6 to 59 fermions held together by a Gaussian well in two dimensions

N identical fermions move in the two-dimensional continuum at zero total momentum, with H = Σpᵢ²/2m + Σv(rᵢⱼ) over all pairs and v(r) = −8 exp(−r²). Units are ħ = m = 1. They have four spin states. Bound the bottom E of the spectrum when these hold 2 + 2 + 1 + 1, 4 + 4 + 4 + 4, 10 + 10 + 10 + 9 or 15 + 15 + 15 + 14 particles.

Bounds are rounded outwards (lower ones down, upper ones up), with each boson energy in the summary rounded up. Gaps come from the printed numbers.

Pairs. At zero total momentum H is the sum over pairs of ap² + v with a = 2/N (Hall–Post), so an even pair is above that operator's lowest even level, and an odd pair above its lowest odd one (0 if there is none). Even pairs outnumber odd ones by at most Σ(column − row) over the Young diagram whose columns are the spin populations.
Stars. H is also half the sum, over each choice of a central particle, of the others moving independently around it in ap² + v with a = 1/(N − 1) (Lévy-Leblond). They must fill its levels by Pauli's rule. Let Fₙ be the sum of the lowest n states; labels such as 1p count the levels within a partial wave. A spin state with n particles then contributes [(N − n)Fₙ + nFₙ₋₁]/2.
Upper bounds come from determinants of oscillator orbitals, the lowest being exp(−r²/2s), filled in the order x, y, xx, xy, …. With Q quanta, their internal kinetic energy is (Q + (N − 1))/2s, and their potential energy is a sum of Talmi integrals Iₖ, the means of v in the densities r²ᵏ exp(−r²/2s). As v is concave in r², any tangent α + λr² lies above it, and that solvable problem bounds E from the same side (envelope theory).

N = 2 + 2 + 1 + 1. At a = 1/3 the even and odd levels are at least −5.077 and −2.545. The diagram gives 5, so at least 5 of the 15 pairs are odd, and E ≥ 10 × (−5.077) + 5 × (−2.545) ≥ −63.50. At a = 1/5 the lowest states are at or above −5.675 (1s) and −3.574 (1p ×2), so E ≥ 4 F₂ + 7 F₁ = 4 × (−9.249) + 7 × (−5.675) ≥ −76.73. The determinant has Q = 2 and ⟨H⟩ = 3.5/s + (39/4)I₀ + (9/2)I₁ + (3/4)I₂. At s = 0.141, I₀, I₁, … ≈ −6.240, −4.868, −3.797, so ⟨H⟩ ≈ 24.82 − 85.59 and E ≤ −60.77. The tangent at r = 0.581 has α ≈ −7.6349 and λ ≈ 5.7081, so E ≤ 15α + 7√(12λ) ≤ −56.58.

N = 4 + 4 + 4 + 4. At a = 1/8 the even and odd levels are at least −6.128 and −4.391. The diagram gives 0, so at least 60 of the 120 pairs are odd, and E ≥ 60 × (−6.128) + 60 × (−4.391) ≥ −631.2. At a = 1/15 the lowest states are at or above −6.607 (1s), −5.285 (1p ×2) and −4.107 (2s), so E ≥ 24 F₄ + 8 F₃ = 24 × (−21.284) + 8 × (−17.177) ≥ −648.3. The determinant has Q = 16 and ⟨H⟩ = 15.5/s + (1467/32)I₀ + (365/8)I₁ + (209/16)I₂ + (45/8)I₃ + (315/32)I₄. At s = 0.0823, I₀, I₁, … ≈ −6.8693, −5.8984, −5.0648, −4.3489, −3.7343, so ⟨H⟩ ≈ 188.34 − 711.41 and E ≤ −523.0. The tangent at r = 0.547 has α ≈ −7.706 and λ ≈ 5.931, so E ≤ 120α + 31√(32λ) ≤ −497.6.

N = 10 + 10 + 10 + 9. At a = 2/39 the even and odd levels are at least −6.771 and −5.596. The diagram gives −114, so on average at least 427.5 of the 741 pairs are odd, and E ≥ 313.5 × (−6.771) + 427.5 × (−5.596) ≥ −4515. At a = 1/38 the lowest states are at or above −7.109 (1s), −6.246 (1p ×2), −5.437 (2s), −5.410 (1d ×2), −4.658 (2p ×2) and −4.604 (1f ×2), so E ≥ 43.5 F₁₀ + 30 F₉ + 4.5 F₈ = 43.5 × (−54.382) + 30 × (−49.778) + 4.5 × (−45.174) ≥ −4063. The determinant has Q = 77 and ⟨H⟩ = 57.5/s + ⟨V⟩. At s = 0.0513, ⟨H⟩ ≈ 1121 − 4487 and E ≤ −3366. The tangent at r = 0.527 has α ≈ −7.743 and λ ≈ 6.060, so E ≤ 741α + 115√(78λ) ≤ −3237.

N = 15 + 15 + 15 + 14. At a = 2/59 the even and odd levels are at least −6.993 and −6.021. The diagram gives −319, so at least 1015 of the 1711 pairs are odd, and E ≥ 696 × (−6.993) + 1015 × (−6.021) ≥ −10979. At a = 1/58 the lowest states are at or above −7.275 (1s), −6.567 (1p ×2), −5.896 (2s), −5.878 (1d ×2), −5.243 (2p ×2), −5.207 (1f ×2), −4.627 (3s), −4.609 (2d ×2) and −4.556 (1g ×2), so E ≥ 66 F₁₅ + 45 F₁₄ + 7 F₁₃ = 66 × (−81.918) + 45 × (−77.362) + 7 × (−72.806) ≥ −9398. The determinant has Q = 156 and ⟨H⟩ = 107/s + ⟨V⟩. At s = 0.0416, ⟨H⟩ ≈ 2572 − 10391 and E ≤ −7819. The tangent at r = 0.525 has α ≈ −7.7466 and λ ≈ 6.0728, so E ≤ 1711α + 214√(118λ) ≤ −7525.

Summary. The first bound puts every pair in the even level. The gap is between the best lower bound and the upper one, relative to the size of the lower bound.
N | no Pauli rule | parity | stars | upper bound | gap
2 + 2 + 1 + 1 | −76.16 | −63.50 | −76.73 | −60.77 | 4.3% (parity)
4 + 4 + 4 + 4 | −735.4 | −631.2 | −648.3 | −523.0 | 17% (parity)
10 + 10 + 10 + 9 | −5018 | −4515 | −4063 | −3366 | 17% (stars)
15 + 15 + 15 + 14 | −11966 | −10979 | −9398 | −7819 | 17% (stars)
Subtracting the energy of a Gaussian state of as many bosons proves that antisymmetry costs at least −63.50 + 76.01 = 12.51 for N = 6, −631.2 + 734.9 = 103.7 for N = 16, −4063 + 5016 = 953 for N = 39 and −9398 + 11963 = 2565 for N = 59.